Frustrating spins 5/2 on a 6-site fragment of the triangular lattice

All 6 sites have spin s = 5/2. H = Σ J Sᵢ·Sⱼ over 6 bonds:
J = 1 on 1–2, 2–3, 3–5, 4–5, 5–6
J = x on 3–4
As x rises from 0, bound the first point x* at which the ground state's total spin changes.

Bounds are rounded outwards (lower ones down, upper ones up), and the intercepts and slopes of the states' lines are rounded up. Percentages come from the printed bounds.

Write H = A + xB. For x ≤ 0, Lieb–Mattis applies to the sublattices {1,3,4,6} and {2,5}, of spins 4×5/2 = 10 and 2×5/2 = 5, so S = 5. Let E be the lowest energy with S = 5, and F that of the other 15 sectors. Certified diagonalization (0.4 s) gives, at x = 0:
S | multiplets | energy ≥ | slope ⟨B⟩ ≤
1 | 315 | −29.232 | 0.336
2 | 475 | −31.292 | 2.539
3 | 575 | −32.982 | 3.990
4 | 609 | −34.450 | 5.052
5 | 581 | −35.782 | 5.949
6 | 505 | −32.558 | 5.826
7 | 405 | −28.552 | 5.777
8 | 300 | −23.780 | 5.758
The 8 sectors left out have energy ≥ −26.754.

Split B into solvable pieces:
  S₃·S₄ ≥ −(5/2)×(5/2 + 1) = −8.75
So B ≥ −8.75. By Weyl, F ≥ −34.45 − 8.75x while E's state at x = 0 gives E ≤ −35.781 + 5.949x, so x* ≥ 1.331/14.699 ≥ 0.0905.

E and F are concave, so they lie above their chords and below their states' lines ⟨A⟩ + x⟨B⟩. The spin holds while one of E's lines is under F's chords, and has changed once one of F's lines is under E's chords. A coarse scan first finds the spin changed at x = 1, so start there.
x = 1: E ≥ −30.758 with line −32.937 + 2.18x, and F ≥ −33.742 (S = 2) with line −28.651 − 5.09x.
  −35.781 + 5.949x minus F's chord is −1.331 at 0 and 3.91 at 1, so x* ≥ 1×1.331/5.241 ≥ 0.25.
  −28.651 − 5.09x minus E's chord is 7.131 at 0 and −2.983 at 1, so x* ≤ 1×7.131/10.114 ≤ 0.71.
x = 0.5: E ≥ −32.903 with line −35.622 + 5.441x, and F ≥ −32.764 (S = 4) with line −33.538 + 1.551x.
  [0, 0.5] is safe: at worst, at 0.5, −32.901 < −32.764.
  −35.622 + 5.441x minus F's chord is −0.1375 at 0.5 and 3.561 at 1, so x* ≥ 0.5 + 0.5×0.1375/3.6985 ≥ 0.518.
  −33.538 + 1.551x minus E's chord is 0.1405 at 0.5 and −1.229 at 1, so x* ≤ 0.5 + 0.5×0.1405/1.3695 ≤ 0.552.
x = 0.57: E ≥ −32.528 with line −35.533 + 5.274x, and F ≥ −32.669 (S = 4) with line −33.335 + 1.171x.
  −35.533 + 5.274x minus F's chord is −0.132 at 0.5 and 0.14218 at 0.57, so x* ≥ 0.5 + 0.07×0.132/0.27418 ≥ 0.5337.
  −33.335 + 1.171x minus E's chord is 0.1535 at 0.5 and −0.13953 at 0.57, so x* ≤ 0.5 + 0.07×0.1535/0.29303 ≤ 0.5367.
x = 0.535: E ≥ −32.7138 with line −35.5827 + 5.3626x, and F ≥ −32.7126 (S = 4) with line −33.4371 + 1.3544x.
  [0.5, 0.535] is safe: at worst, at 0.535, −32.7137 < −32.7126.
  −35.5827 + 5.3626x minus F's chord is −0.001109 at 0.535 and 0.142982 at 0.57, so x* ≥ 0.535 + 0.035×0.001109/0.144091 ≥ 0.5352.
  −33.4371 + 1.3544x minus E's chord is 0.001304 at 0.535 and −0.137092 at 0.57, so x* ≤ 0.535 + 0.035×0.001304/0.138396 ≤ 0.5354.

So 0.5352 ≤ x* ≤ 0.5354. The width is 0.037% of the lower end, and Weyl's bound reached 17% of that end. To first order in x, S = 1 would cross at (−29.232 + 35.782)/(5.949 − 0.336) ≈ 1.17. Classical spins start to cant near 0.500. Further diagonalization finds a ground state with S = 4 at x = 0.537; S = 2 at x = 1; S = 1 at x = 1.5 and 2; S = 0 at x = 3, 5 and 10.